First stop band for sound in a laminate of three layers

Longitudinal waves cross an infinite laminate of period 1, obeying −(p u′)′ = λ w u with λ = (2πν)². Its layers have thicknesses d = 0.1, 0.8 and 0.1, moduli p = 50, 50 and 50, and densities w = 1.5, 8 and 3. Bound the frequencies ν₁ and ν₂ at the edges of the first gap.

Bounds are rounded outwards (lower ones down, upper ones up). Percentages come from the printed numbers, and those after “at least” are rounded down.

The edges are the two lowest antiperiodic eigenvalues λⱼ = 1/xⱼ, and by Hadamard's theorem the period's transfer matrix has (2 + tr T)/4 = Π(1 − λxⱼ). A layer with r = d/p, m = wd and φ² = λrm multiplies (u, pu′) by [[cos φ, r sin φ/φ], [−λm sin φ/φ, cos φ]]. The running product T is a power series with exact rational coefficients, shown here cut short and rounded:

through layer | r | m | T₁₁ | T₁₂ | T₂₁ | T₂₂
1 | 0.002 | 0.15 | 1 − 0.00015λ + 3.7500×10⁻⁹λ² | 0.002 − 0.0000001λ | −0.15λ + 0.0000075λ² | 1 − 0.00015λ + 3.7500×10⁻⁹λ²
2 | 0.016 | 6.4 | 1 − 0.05375λ + 0.00048567λ² | 0.018 − 0.00037797λ | −6.55λ + 0.11787λ² | 1 − 0.06415λ + 0.00066368λ²
3 | 0.002 | 0.3 | 1 − 0.06715λ + 0.00073887λ² | 0.02 − 0.00051187λ | −6.85λ + 0.13599λ² | 1 − 0.06985λ + 0.00079687λ²

The full, unrounded product has
(2 + tr T)/4 ≈ 1 − 0.03425 λ + 0.0003839356 λ² − 1.703837×10⁻⁶ λ³ + 4.026372×10⁻⁹ λ⁴ − 5.899005×10⁻¹² λ⁵ + …

The xⱼ are the Green's operator's eigenvalues, all positive, and Newton's identities give its traces sₙ = Σ xⱼⁿ:
s₁ = Σr Σm/4 = 0.02×6.85/4 = 0.03425
s₂ ≈ 0.03425 s₁ − 0.0003839356 × 2 ≈ 0.0004051913
s₃ ≈ 0.03425 s₂ − 0.0003839356 s₁ + 1.703837×10⁻⁶ × 3 ≈ 5.839519×10⁻⁶
s₄ ≈ 0.03425 s₃ − 0.0003839356 s₂ + 1.703837×10⁻⁶ s₁ − 4.026372×10⁻⁹ × 4 ≈ 8.668709×10⁻⁸
s₅ ≈ 0.03425 s₄ − 0.0003839356 s₃ + 1.703837×10⁻⁶ s₂ − 4.026372×10⁻⁹ s₁ + 5.899005×10⁻¹² × 5 ≈ 1.309005×10⁻⁹

Since x₁ ≤ s₁, ν₁ ≥ 0.859 (Lyapunov, Krein). The ratio sₙ/sₙ₋₁ bounds x₁ from below, being a weighted mean of the xⱼ. Likewise the roots of (s₃ − xs₂)(s₅ − xs₄) = (s₄ − xs₃)² are Ritz values, and bound x₁ and x₂ from below. From these s₂ to s₅, x² − 0.0235995x + 0.000126170 ≈ 0, so x₁ ≥ 0.015414 and x₂ ≥ 0.00818. Each leaves less of s₅ for the other: x₁⁵ + x₂⁵ ≤ s₅, with x₂ ≤ x₁, gives x₁ ≤ 0.016632 and x₂ ≤ 0.0135. The exact traces confirm all four. Without rounding, in terms of ν = 1/(2π√x), and ending at other traces, against a true gap of about 0.20334 (uncertified, from the roots of 2 + tr T):

last trace | ν₁ | ν₂ | share of the gap proved
1 | ≥ 0.859 | ≥ 1.21 | none
2 | [1.12, 1.47] | ≥ 1.33 | none
3 | [1.18, 1.33] | ≥ 1.33 | none
4 | [1.215, 1.304] | [1.35, 3.64] | 22.6%
5 | [1.234, 1.282] | [1.37, 1.76] | 43.3%
6 | [1.2514, 1.2611] | [1.427, 1.495] | 81.6%
7 | [1.2551, 1.2563] | [1.4535, 1.4634] | 97.0%
8 | [1.25559, 1.25571] | [1.4582, 1.4596] | 99.6%
9 | [1.255639, 1.255651] | [1.45888, 1.45907] | 99.9%

Nine traces take 24 ms and forbid 1.255651 < ν < 1.45888, a band 15% as wide as its central frequency. By their upper bounds, the two edges supply at least 46% and 34% of s₁, and 71% and 28% of s₃. The travel time is Σ√(rm) ≈ 0.0173 + 0.320 + 0.0245, so Bragg's condition gives ν ≈ 1.38, inside the gap.